A lower bound worked in full for the isocyanomethyl anion (H₂CNC⁻) with C–H at 1.6 Å, (4e, 4o)

The model geometry is Cs, with these bond lengths in Å: C1–N 1.38; C2–N 1.18; C1–H1, C1–H2 1.09. Angles: C1–N–C2 180°, H1–C1–N 112°, H1–C1–H2 112°. From there C1–H1 and C1–H2 are set to 1.6 Å, the pieces moving rigidly. H is the Coulomb Hamiltonian of 4 electrons in the 4 natural orbitals of a ¹A′ CASSCF/cc-pVDZ solution, with 9 inner orbitals (8 a′, 1 a″) kept full.

Orbitals (Cs labels; main atomic weights):
1 (a′): σ(C–H); H 1s 48%, C1 2p 41%
2 (a″): σ(C–H); H 1s 60%, C1 2p 37%
3 (a′): σ*(C–H); H 1s 49%, C1 2p 30%
4 (a″): σ*(C–H); C1 2p 55%, H 1s 39%

With E_pq = Σ_σ a†_pσ a_qσ, and leaving out the constant energy of the nuclei and inner orbitals, H = Σ h_pq E_pq + ½ Σ (pq|rs)(E_pq E_rs − δ_qr E_ps). The integrals below, rounded to whole millihartrees (mEh), define this finite model, whose lower bounds say nothing about the continuum. Those not related to them by permutation symmetry are zero.
h₁₁ = −1315, h₂₂ = −1253, h₃₃ = −1033, h₄₄ = −931, h₁₃ = 132, h₂₄ = 87
(11|11) = 414, (22|22) = 393, (33|33) = 463, (44|44) = 460, (11|22) = 384, (11|33) = 427, (11|44) = 400, (22|33) = 398, (22|44) = 403, (33|44) = 428
(12|12) = 104, (13|13) = 112, (14|14) = 45, (23|23) = 74, (24|24) = 101, (34|34) = 95
(11|13) = −54, (11|24) = −24, (12|14) = 37, (12|23) = 64, (12|34) = 93, (13|22) = −8, (13|24) = 88, (13|33) = −58, (13|44) = −50, (14|23) = 55, (14|34) = 35, (22|24) = −10, (23|34) = 60, (24|33) = −21, (24|44) = −59

Enclose its lowest singlet energy E by a trial state and a certificate short enough to check.

Energy bounds are rounded outwards (lower ones down, upper ones up), and floors on eigenvalues and the certificate's constant are rounded down. Gaps come from the printed energies.

The determinant Φ with occupations |2200⟩ has E₀ = 2h₁₁ + 2h₂₂ + (11|11) + (22|22) + 4(11|22) − 2(12|12) = −3001. These orthogonal functions have its spin:
E₃₁²Φ/2, with coupling to Φ (13|13) = 112, lies −2h₁₁ + 2h₃₃ − (11|11) + (33|33) − 4(11|22) + 4(22|33) + 2(12|12) − 2(23|23) = 729 above it
E₃₁E₄₂Φ, with squared norm 4 and coupling to Φ 4(13|24) − 2(14|23) = 242
E₄₂²Φ/2, with coupling to Φ (24|24) = 101
E₃₂²Φ/2, with coupling to Φ (23|23) = 74
E₄₁²Φ/2, with coupling to Φ (14|14) = 45
On Φ and these, H − E₀ has the lower triangle [0; 112, 729; 242, 166, 3852; 101, 0, 166, 893; 74, 104, −296, 95, 666; 45, 95, −296, 104, 0, 896]. The coefficients 1, −0.11, −0.06, −0.08, −0.1, −0.05 give E ≤ −3001 − 47.6949/1.0454 ≤ −3046.62. Full CI, which is numerically exact, gives E ≤ −3067.422, so the correlation energy E₀ − E is 66.422 mEh.

On 4 electrons, H is a sum over pairs of K = (h + h′)/3 + v, where h and h′ act on the pair's two electrons and v is their repulsion. A singlet has on average 3 singlet and 3 triplet pairs. Each costs at least K's lowest eigenvalue for its spin (the D condition). The normalized pair 11 has 2×(−1315)/3 + 414 = −462.7, and 12 has (−1315 − 1253)/3 + 384 ± 104. Here are K's blocks, as rounded lower triangles, each with a floor on its eigenvalues that was proved by exact elimination.
Singlet 11, 13, 22, 24, 33, 44: [−462.7; −14.1, −243.7; 104.0, 90.5, −442.3; 52.3, 148.0, 26.9, −224.0; 112.0, −19.8, 74.0, 84.9, −225.7; 45.0, 49.5, 101.0, −42.4, 95.0, −160.7] ≥ −582.7
Singlet 12, 14, 23, 34: [−368.0; 42.0, −303.7; 100.0, 181.0, −290.0; 143.0, 29.0, 68.0, −131.7] ≥ −495.7
Triplet 12, 14, 23, 34: [−576.0; −32.0, −393.7; 28.0, 5.0, −438.0; 33.0, −41.0, 52.0, −321.7] ≥ −587.9
Triplet 13, 24: [−467.7; 38.0, −426.0] ≥ −490.2
So E ≥ −3×582.7 − 3×587.9 = −3511.8, a gap of 669% of the correlation energy.

Holes give the Q condition. The full shell has the Fock elements F₁₁ = −1315 + 414 + 2×384 − 104 + 2×427 − 112 + 2×400 − 45 = 1260, F₂₂ = −1253 + 393 + 2×384 − 104 + 2×398 − 74 + 2×403 − 101 = 1231, F₃₃ = −1033 + 463 + 2×427 − 112 + 2×398 − 74 + 2×428 − 95 = 1655, F₄₄ = −931 + 460 + 2×400 − 45 + 2×403 − 101 + 2×428 − 95 = 1750, F₁₃ = −195 and F₂₄ = −169, and the energy tr(h + F) = 1364. Its 4 holes have −F for h and the same repulsion, and form 3 singlet and 3 triplet pairs.
Singlet 11, 13, 22, 24, 33, 44: [−426.0; 15.6, −432.7; 104.0, 90.5, −427.7; 52.3, 148.0, 65.5, −489.7; 112.0, 9.9, 74.0, 84.9, −640.3; 45.0, 49.5, 101.0, −3.8, 95.0, −706.7] ≥ −801.5
Singlet 12, 14, 23, 34: [−342.3; 69.3, −558.3; 121.0, 181.0, −490.0; 143.0, 50.0, 95.3, −612.0] ≥ −715.5
Triplet 12, 14, 23, 34: [−550.3; −4.7, −648.3; 7.0, 5.0, −638.0; 33.0, −20.0, 24.7, −802.0] ≥ −812.0
Triplet 13, 24: [−656.7; 38.0, −691.7] ≥ −716.1
So E ≥ 1364 − 3×801.5 − 3×812.0 = −3476.5, a gap of 616%.

Subtracting squares first does better. Let γ_pq = ⟨E_pq⟩ and Γ_pq,rs = Σ_στ ⟨a†_pσ a†_qτ a_sτ a_rσ⟩ = Γ_qp,sr = Γ_rs,pq in a real state, so that ⟨H⟩ = Σ h_pq γ_pq + ½ Σ (pr|qs) Γ_pq,rs. ‖B‖² is ⟨B†B⟩ summed over any spin components, and P†_pq = a†_p↑a†_q↓ + a†_q↑a†_p↓ (one term if p = q).
s₁ = ‖P†₁₂ + 0.65P†₂₃ + 0.45P†₁₄ + 0.2P†₃₄‖² = 3.33 − 1.2025γ₁₁ − 1.4225γ₂₂ − 0.4625γ₃₃ − 0.2425γ₄₄ − 1.48γ₁₃ − 1.16γ₂₄ + Γ₁₂,₁₂ + Γ₁₂,₂₁ + 0.2025Γ₁₄,₁₄ + 0.2025Γ₁₄,₄₁ + 0.4225Γ₂₃,₂₃ + 0.4225Γ₂₃,₃₂ + 0.04Γ₃₄,₃₄ + 0.04Γ₃₄,₄₃ + 0.9Γ₁₂,₁₄ + 1.3Γ₁₂,₂₃ + 1.3Γ₁₂,₃₂ + 0.4Γ₁₂,₃₄ + 0.9Γ₁₂,₄₁ + 0.4Γ₁₂,₄₃ + 0.585Γ₁₄,₂₃ + 0.585Γ₁₄,₃₂ + 0.18Γ₁₄,₃₄ + 0.18Γ₁₄,₄₃ + 0.26Γ₂₃,₃₄ + 0.26Γ₂₃,₄₃
s₂ = ‖P†₂₂ + 0.99P†₁₁ + 0.28P†₃₃ + 0.17P†₄₄‖² = 2.0874 − 0.9801γ₁₁ − γ₂₂ − 0.0784γ₃₃ − 0.0289γ₄₄ + 0.49005Γ₁₁,₁₁ + 0.5Γ₂₂,₂₂ + 0.0392Γ₃₃,₃₃ + 0.01445Γ₄₄,₄₄ + 0.99Γ₁₁,₂₂ + 0.2772Γ₁₁,₃₃ + 0.1683Γ₁₁,₄₄ + 0.28Γ₂₂,₃₃ + 0.17Γ₂₂,₄₄ + 0.0476Γ₃₃,₄₄
s₃ = ‖P†₂₂ + 0.83P†₁₃ + 0.63P†₂₄ + 0.14P†₄₄‖² = 3.1912 − 0.6889γ₁₁ − 1.3969γ₂₂ − 0.6889γ₃₃ − 0.4165γ₄₄ − 1.4364γ₂₄ + 0.6889Γ₁₃,₁₃ + 0.6889Γ₁₃,₃₁ + 0.5Γ₂₂,₂₂ + 0.3969Γ₂₄,₂₄ + 0.3969Γ₂₄,₄₂ + 0.0098Γ₄₄,₄₄ + 1.66Γ₁₃,₂₂ + 1.0458Γ₁₃,₂₄ + 1.0458Γ₁₃,₄₂ + 0.2324Γ₁₃,₄₄ + 1.26Γ₂₂,₂₄ + 0.14Γ₂₂,₄₄ + 0.1764Γ₂₄,₄₄
s₄ = ‖E₂₄ + 0.97E₁₃ + 0.3E₃₁ + 0.25E₄₂‖² = 0.09γ₁₁ + 0.0625γ₂₂ + 0.9409γ₃₃ + γ₄₄ + 1.0309Γ₁₃,₃₁ + 1.0625Γ₂₄,₄₂ + 0.582Γ₁₁,₃₃ + 1.085Γ₁₂,₃₄ + 2.09Γ₁₄,₃₂ + 0.5Γ₂₂,₄₄
s₅ = ‖P†₁₂ − P†₂₃ − 0.89P†₁₄ + 0.23P†₃₄‖² = 5.69 − 1.7921γ₁₁ − 2γ₂₂ − 1.0529γ₃₃ − 0.845γ₄₄ + 2.4094γ₁₃ + 2.24γ₂₄ + Γ₁₂,₁₂ + Γ₁₂,₂₁ + 0.7921Γ₁₄,₁₄ + 0.7921Γ₁₄,₄₁ + Γ₂₃,₂₃ + Γ₂₃,₃₂ + 0.0529Γ₃₄,₃₄ + 0.0529Γ₃₄,₄₃ − 1.78Γ₁₂,₁₄ − 2Γ₁₂,₂₃ − 2Γ₁₂,₃₂ + 0.46Γ₁₂,₃₄ − 1.78Γ₁₂,₄₁ + 0.46Γ₁₂,₄₃ + 1.78Γ₁₄,₂₃ + 1.78Γ₁₄,₃₂ − 0.4094Γ₁₄,₃₄ − 0.4094Γ₁₄,₄₃ − 0.46Γ₂₃,₃₄ − 0.46Γ₂₃,₄₃
s₆ = ‖E₁₄ + 0.69E₃₄ + 0.54E₂₁ + 0.36E₄₃‖² = 0.2916γ₁₁ + 0.1296γ₃₃ + 1.4761γ₄₄ + 0.2916Γ₁₂,₂₁ + Γ₁₄,₄₁ + 0.6057Γ₃₄,₄₃ + 1.08Γ₁₁,₂₄ + 0.7452Γ₁₃,₂₄ + 0.72Γ₁₃,₄₄ + 0.3888Γ₁₄,₂₃ + 1.38Γ₁₄,₄₃ + 0.4968Γ₃₃,₄₄
s₇ = ‖E₂₃ + 0.73E₁₄ + 0.16E₃₂ + 0.12E₄₁‖² = 0.0144γ₁₁ + 0.0256γ₂₂ + γ₃₃ + 0.5329γ₄₄ + 0.5473Γ₁₄,₄₁ + 1.0256Γ₂₃,₃₂ + 0.1752Γ₁₁,₄₄ + 0.4736Γ₁₂,₄₃ + 1.4984Γ₁₃,₄₂ + 0.32Γ₂₂,₃₃
s₈ = ‖P†₁₃ + 0.87P†₁₁ + 0.19P†₃₃‖² = 2.793 − 1.7569γ₁₁ − 1.0361γ₃₃ − 2.12γ₁₃ + 0.37845Γ₁₁,₁₁ + Γ₁₃,₁₃ + Γ₁₃,₃₁ + 0.01805Γ₃₃,₃₃ + 1.74Γ₁₁,₁₃ + 0.1653Γ₁₁,₃₃ + 0.38Γ₁₃,₃₃
s₉ = ‖E₄₃ + 0.92E₂₁ − 0.55E₃₄ − 0.47E₁₄‖² = 0.8464γ₁₁ + γ₃₃ + 0.5234γ₄₄ + 0.8464Γ₁₂,₂₁ + 0.2209Γ₁₄,₄₁ + 1.3025Γ₃₄,₄₃ − 0.8648Γ₁₁,₂₄ − 1.012Γ₁₃,₂₄ − 0.94Γ₁₃,₄₄ + 1.84Γ₁₄,₂₃ + 0.517Γ₁₄,₄₃ − 1.1Γ₃₃,₄₄

In ⟨H⟩ − 97s₁ − 99.2s₂ − 73s₃ − 88.8s₄ − 8s₅ − 44s₆ − 66s₇ − 16.6s₈ − 2s₉, these coefficients change:
constant: −3.33×97 − 2.0874×99.2 − 3.1912×73 − 5.69×8 − 2.793×16.6 ≥ −854.93
γ₁₁: −1315 + 1.2025×97 + 0.9801×99.2 + 0.6889×73 − 0.09×88.8 + 1.7921×8 − 0.2916×44 − 0.0144×66 + 1.7569×16.6 − 0.8464×2 ≈ −1030.81
γ₂₂: −1253 + 1.4225×97 + 99.2 + 1.3969×73 − 0.0625×88.8 + 2×8 − 0.0256×66 ≈ −905.08
γ₃₃: −1033 + 0.4625×97 + 0.0784×99.2 + 0.6889×73 − 0.9409×88.8 + 1.0529×8 − 0.1296×44 − 66 + 1.0361×16.6 − 2 ≈ −1061.7
γ₄₄: −931 + 0.2425×97 + 0.0289×99.2 + 0.4165×73 − 88.8 + 0.845×8 − 1.4761×44 − 0.5329×66 − 0.5234×2 ≈ −1057.41
γ₁₃: 264 + 1.48×97 − 2.4094×8 + 2.12×16.6 ≈ 423.48
γ₂₄: 174 + 1.16×97 + 1.4364×73 − 2.24×8 ≈ 373.46
Γ₁₁,₁₁: 207 − 0.49005×99.2 − 0.37845×16.6 ≈ 152.1
Γ₁₂,₁₂: 384 − 97 − 8 = 279
Γ₁₂,₂₁: 104 − 97 − 8 − 0.2916×44 − 0.8464×2 ≈ −15.52
Γ₁₃,₁₃: 427 − 0.6889×73 − 16.6 ≈ 360.11
Γ₁₃,₃₁: 112 − 0.6889×73 − 1.0309×88.8 − 16.6 ≈ −46.43
Γ₁₄,₁₄: 400 − 0.2025×97 − 0.7921×8 ≈ 374.02
Γ₁₄,₄₁: 45 − 0.2025×97 − 0.7921×8 − 44 − 0.5473×66 − 0.2209×2 ≈ −61.54
Γ₂₂,₂₂: 196.5 − 0.5×99.2 − 0.5×73 = 110.4
Γ₂₃,₂₃: 398 − 0.4225×97 − 8 ≈ 349.02
Γ₂₃,₃₂: 74 − 0.4225×97 − 8 − 1.0256×66 ≈ −42.67
Γ₂₄,₂₄: 403 − 0.3969×73 ≈ 374.03
Γ₂₄,₄₂: 101 − 0.3969×73 − 1.0625×88.8 ≈ −22.32
Γ₃₃,₃₃: 231.5 − 0.0392×99.2 − 0.01805×16.6 ≈ 227.31
Γ₃₄,₃₄: 428 − 0.04×97 − 0.0529×8 ≈ 423.7
Γ₃₄,₄₃: 95 − 0.04×97 − 0.0529×8 − 0.6057×44 − 1.3025×2 ≈ 61.44
Γ₄₄,₄₄: 230 − 0.01445×99.2 − 0.0098×73 ≈ 227.85
Γ₁₁,₁₃: −108 − 1.74×16.6 ≈ −136.88
Γ₁₁,₂₂: 104 − 0.99×99.2 ≈ 5.79
Γ₁₁,₂₄: 74 − 1.08×44 + 0.8648×2 ≈ 28.21
Γ₁₁,₃₃: 112 − 0.2772×99.2 − 0.582×88.8 − 0.1653×16.6 ≈ 30.08
Γ₁₁,₄₄: 45 − 0.1683×99.2 − 0.1752×66 ≈ 16.74
Γ₁₂,₁₄: −48 − 0.9×97 + 1.78×8 = −121.06
Γ₁₂,₂₃: 128 − 1.3×97 + 2×8 = 17.9
Γ₁₂,₃₂: −16 − 1.3×97 + 2×8 = −126.1
Γ₁₂,₃₄: 176 − 0.4×97 − 1.085×88.8 − 0.46×8 ≈ 37.17
Γ₁₂,₄₁: 74 − 0.9×97 + 1.78×8 = 0.94
Γ₁₂,₄₃: 110 − 0.4×97 − 0.46×8 − 0.4736×66 ≈ 36.26
Γ₁₃,₂₂: 128 − 1.66×73 = 6.82
Γ₁₃,₂₄: 186 − 1.0458×73 − 0.7452×44 + 1.012×2 ≈ 78.89
Γ₁₃,₃₃: −116 − 0.38×16.6 ≈ −122.31
Γ₁₃,₄₂: 110 − 1.0458×73 − 1.4984×66 ≈ −65.24
Γ₁₃,₄₄: 70 − 0.2324×73 − 0.72×44 + 0.94×2 ≈ 23.23
Γ₁₄,₂₃: 186 − 0.585×97 − 1.78×8 − 0.3888×44 − 1.84×2 ≈ 94.23
Γ₁₄,₃₂: 176 − 0.585×97 − 2.09×88.8 − 1.78×8 ≈ −80.58
Γ₁₄,₃₄: −100 − 0.18×97 + 0.4094×8 ≈ −114.18
Γ₁₄,₄₃: 70 − 0.18×97 + 0.4094×8 − 1.38×44 − 0.517×2 ≈ −5.94
Γ₂₂,₂₄: −20 − 1.26×73 = −111.98
Γ₂₂,₃₃: 74 − 0.28×99.2 − 0.32×66 ≈ 25.1
Γ₂₂,₄₄: 101 − 0.17×99.2 − 0.14×73 − 0.5×88.8 ≈ 29.52
Γ₂₃,₃₄: 120 − 0.26×97 + 0.46×8 = 98.46
Γ₂₃,₄₃: −42 − 0.26×97 + 0.46×8 = −63.54
Γ₂₄,₄₄: −118 − 0.1764×73 ≈ −130.88
Γ₃₃,₄₄: 95 − 0.0476×99.2 − 0.4968×44 + 1.1×2 ≈ 70.62
Sharing each, unrounded, among its equal moments gives new integrals, and a new K.
Singlet 11, 13, 22, 24, 33, 44: [−382.99; 3.02, −383.83; 5.79, 4.82, −382.59; 19.95, 6.83, 8.84, −302.46; 30.08, 13.33, 25.10, 84.85, −253.18; 16.74, 16.43, 29.52, −4.52, 70.62, −249.24] ≥ −390.03
Singlet 12, 14, 23, 34: [−381.82; 2.18, −383.60; 16.48, 6.83, −349.25; 36.72, 10.52, 79.70, −221.23] ≥ −390.07
Triplet 12, 14, 23, 34: [−350.77; 1.24, −260.51; 1.42, 87.40, −263.91; 0.45, 16.46, 18.76, −344.12] ≥ −350.82
Triplet 13, 24: [−290.96; 72.06, −257.82] ≥ −348.34
So E ≥ −854.93 − 3×390.07 − 3×350.82 = −3077.60, a gap of 15%, and with the short trial state −3077.60 ≤ E ≤ −3046.62.

What each square buys, with the weights optimized afresh each time:
square | E ≥ with those up to it | E ≥ with all but it
s₁ | −3308 | −3283
s₂ | −3181.0 | −3256.4
s₃ | −3150.5 | −3146.2
s₄ | −3108.9 | −3137.5
s₅ | −3097.9 | −3092.4
s₆ | −3095.3 | −3096.6
s₇ | −3091.5 | −3091.8
s₈ | −3078.4 | −3091.5
s₉ | −3077.2 | −3078.4

A semidefinite program over all squares of aa, a†a† and a†a (DQG) certifies −3068.734 (a gap of 2.0%, in 0.06 s). Adding T1 and T2′, the sums of two squares of cubic operators whose three-electron terms cancel, gives −3067.423 (exact but for rounding).